Local energies for Rydberg atoms with blockade on a graph of seven sites and nine bonds

The bonds ⟨ij⟩ are 1–2, 1–3, 2–4, 2–5, 3–4, 3–5, 4–6, 5–7, 6–7. Each atom is 0 or 1 (excited, at energy δ), and bonded atoms are never both excited. Each allowed flip has amplitude −g. Enclose the lowest eigenvalue E₀ for
  (a) g = 1; δ = −3
  (b) g = 1 on sites 6, 7 and 2 elsewhere; δ = −3 on site 1, 4 on sites 2, 3 and −4 elsewhere

Bounds are rounded outwards (lower ones down, upper ones up). Percentages come from the rounded numbers as printed.

(a) No off-diagonal element is positive, so by Perron–Frobenius some ground state is nonnegative and has every symmetry. Up to the site permutations (2 3) and (4 5)(6 7), the amplitudes (with their weights) are ψ₁ on 0000000 (1), ψ₂ on 1000000 (1), ψ₃ on 0100000 (2), ψ₄ on 0001000 (2), ψ₅ on 0000010 (2), ψ₆ on 1001000 (2), ψ₇ on 1000010 (2), ψ₈ on 0110000 (1), ψ₉ on 0100010 (4), ψ₁₀ on 0001100 (1), ψ₁₁ on 0001001 (2), ψ₁₂ on 1001100 (1), ψ₁₃ on 1001001 (2), ψ₁₄ on 0110010 (2). The weight w counts the configurations that share an amplitude. H is symmetric for the squared norm Σ wψ², and ⟨H⟩ = Σ wψ(Hψ)/Σ wψ². On the amplitudes, H acts as
  (Hψ)₁ = −ψ₂ − 2ψ₃ − 2ψ₄ − 2ψ₅
  (Hψ)₂ = −ψ₁ − 3ψ₂ − 2ψ₆ − 2ψ₇
  (Hψ)₃ = −ψ₁ − 3ψ₃ − ψ₈ − 2ψ₉
  (Hψ)₄ = −ψ₁ − 3ψ₄ − ψ₆ − ψ₁₀ − ψ₁₁
  (Hψ)₅ = −ψ₁ − 3ψ₅ − ψ₇ − 2ψ₉ − ψ₁₁
  (Hψ)₆ = −ψ₂ − ψ₄ − 6ψ₆ − ψ₁₂ − ψ₁₃
  (Hψ)₇ = −ψ₂ − ψ₅ − 6ψ₇ − ψ₁₃
  (Hψ)₈ = −2ψ₃ − 6ψ₈ − 2ψ₁₄
  (Hψ)₉ = −ψ₃ − ψ₅ − 6ψ₉ − ψ₁₄
  (Hψ)₁₀ = −2ψ₄ − 6ψ₁₀ − ψ₁₂
  (Hψ)₁₁ = −ψ₄ − ψ₅ − 6ψ₁₁ − ψ₁₃
  (Hψ)₁₂ = −2ψ₆ − ψ₁₀ − 9ψ₁₂
  (Hψ)₁₃ = −ψ₆ − ψ₇ − ψ₁₁ − 9ψ₁₃
  (Hψ)₁₄ = −ψ₈ − 2ψ₉ − 9ψ₁₄
The row sums are −7, −8, −7, −7, −8, −10, −9, −10, −9, −9, −9, −12, −12, −12, so E₀ ≥ −12 (Gershgorin).

For any positive ψ, the lowest level is a weighted average of the entry-by-entry ratios Hψ/ψ, as the overlap of ψ with that nonnegative ground state shows. So the least ratio is a lower bound (Barta), while ⟨H⟩ is an upper bound. ψ = (2, 2, 2, 2, 2, 3, 2, 3, 2, 2, 2, 5, 5, 5) gives Hψ = (−14, −18, −15, −15, −16, −32, −21, −32, −21, −21, −21, −53, −52, −52), with ratios of about −7, −9, −7.5, −7.5, −8, −10.67, −10.5, −10.67, −10.5, −10.5, −10.5, −10.6, −10.4, −10.4. The least gives E₀ ≥ −32/3 ≥ −10.6667, and ⟨H⟩ = (−28 − 36 − 60 − 60 − 64 − 192 − 84 − 96 − 168 − 42 − 84 − 265 − 520 − 520)/(4 + 4 + 8 + 8 + 8 + 18 + 8 + 9 + 16 + 4 + 8 + 25 + 50 + 50) = −2219/220 ≤ −10.0863.

ψ = (2, 4, 2, 3, 3, 8, 5, 5, 3, 5, 5, 15, 13, 8) gives Hψ = (−20, −40, −19, −29, −27, −83, −50, −50, −31, −51, −49, −156, −135, −83), with ratios of about −10, −10, −9.5, −9.67, −9, −10.375, −10, −10, −10.33, −10.2, −9.8, −10.4, −10.38, −10.375. The least gives E₀ ≥ −52/5 = −10.4, and ⟨H⟩ = (−40 − 160 − 76 − 174 − 162 − 1328 − 500 − 250 − 372 − 255 − 490 − 2340 − 3510 − 1328)/(4 + 16 + 8 + 18 + 18 + 128 + 50 + 25 + 36 + 25 + 50 + 225 + 338 + 128) ≤ −10.2759.

Hence −10.4 ≤ E₀ ≤ −10.2759, a gap of 9.7% of the trial energy's depth below the best unsymmetrized configuration (at −9). Numerically (uncertified) E₀ ≈ −10.2974, so the lower bound has 83% of the slack.

(b) Now
  (Hψ)₁ = −2ψ₂ − 4ψ₃ − 4ψ₄ − 2ψ₅
  (Hψ)₂ = −2ψ₁ − 3ψ₂ − 4ψ₆ − 2ψ₇
  (Hψ)₃ = −2ψ₁ + 4ψ₃ − 2ψ₈ − 2ψ₉
  (Hψ)₄ = −2ψ₁ − 4ψ₄ − 2ψ₆ − 2ψ₁₀ − ψ₁₁
  (Hψ)₅ = −ψ₁ − 4ψ₅ − 2ψ₇ − 4ψ₉ − 2ψ₁₁
  (Hψ)₆ = −2ψ₂ − 2ψ₄ − 7ψ₆ − 2ψ₁₂ − ψ₁₃
  (Hψ)₇ = −ψ₂ − 2ψ₅ − 7ψ₇ − 2ψ₁₃
  (Hψ)₈ = −4ψ₃ + 8ψ₈ − 2ψ₁₄
  (Hψ)₉ = −ψ₃ − 2ψ₅ − 2ψ₁₄
  (Hψ)₁₀ = −4ψ₄ − 8ψ₁₀ − 2ψ₁₂
  (Hψ)₁₁ = −ψ₄ − 2ψ₅ − 8ψ₁₁ − 2ψ₁₃
  (Hψ)₁₂ = −4ψ₆ − 2ψ₁₀ − 11ψ₁₂
  (Hψ)₁₃ = −ψ₆ − 2ψ₇ − 2ψ₁₁ − 11ψ₁₃
  (Hψ)₁₄ = −ψ₈ − 4ψ₉ + 4ψ₁₄
The row sums are −12, −11, −2, −11, −13, −14, −12, 2, −5, −14, −13, −17, −16, −1, so E₀ ≥ −17.

ψ = (2, 2, 1, 2, 2, 3, 2, 1, 1, 3, 3, 5, 4, 1) gives Hψ = (−20, −26, −4, −27, −24, −43, −28, 2, −7, −42, −38, −73, −57, −1), with ratios of about −10, −13, −4, −13.5, −12, −14.33, −14, 2, −7, −14, −12.67, −14.6, −14.25, −1. The least gives E₀ ≥ −73/5 = −14.6, and ⟨H⟩ = (−40 − 52 − 8 − 108 − 96 − 258 − 112 + 2 − 28 − 126 − 228 − 365 − 456 − 2)/(4 + 4 + 2 + 8 + 8 + 18 + 8 + 1 + 4 + 9 + 18 + 25 + 32 + 2) = −1877/143 ≤ −13.1258.

ψ = (3, 5, 1, 5, 3, 9, 5, 1, 1, 9, 6, 17, 10, 1) gives Hψ = (−40, −67, −6, −68, −41, −127, −66, 2, −9, −126, −79, −241, −141, −1), with ratios of about −13.33, −13.4, −6, −13.6, −13.67, −14.11, −13.2, 2, −9, −14, −13.17, −14.18, −14.1, −1. The least gives E₀ ≥ −241/17 ≥ −14.1765, and ⟨H⟩ = (−120 − 335 − 12 − 680 − 246 − 2286 − 660 + 2 − 36 − 1134 − 948 − 4097 − 2820 − 2)/(9 + 25 + 2 + 50 + 18 + 162 + 50 + 1 + 4 + 81 + 72 + 289 + 200 + 2) ≤ −13.8590.

Hence −14.1765 ≤ E₀ ≤ −13.8590, a gap of 11% of the trial energy's depth below the best unsymmetrized configuration (at −11). Numerically E₀ ≈ −13.9628, so the lower bound has 67% of the slack.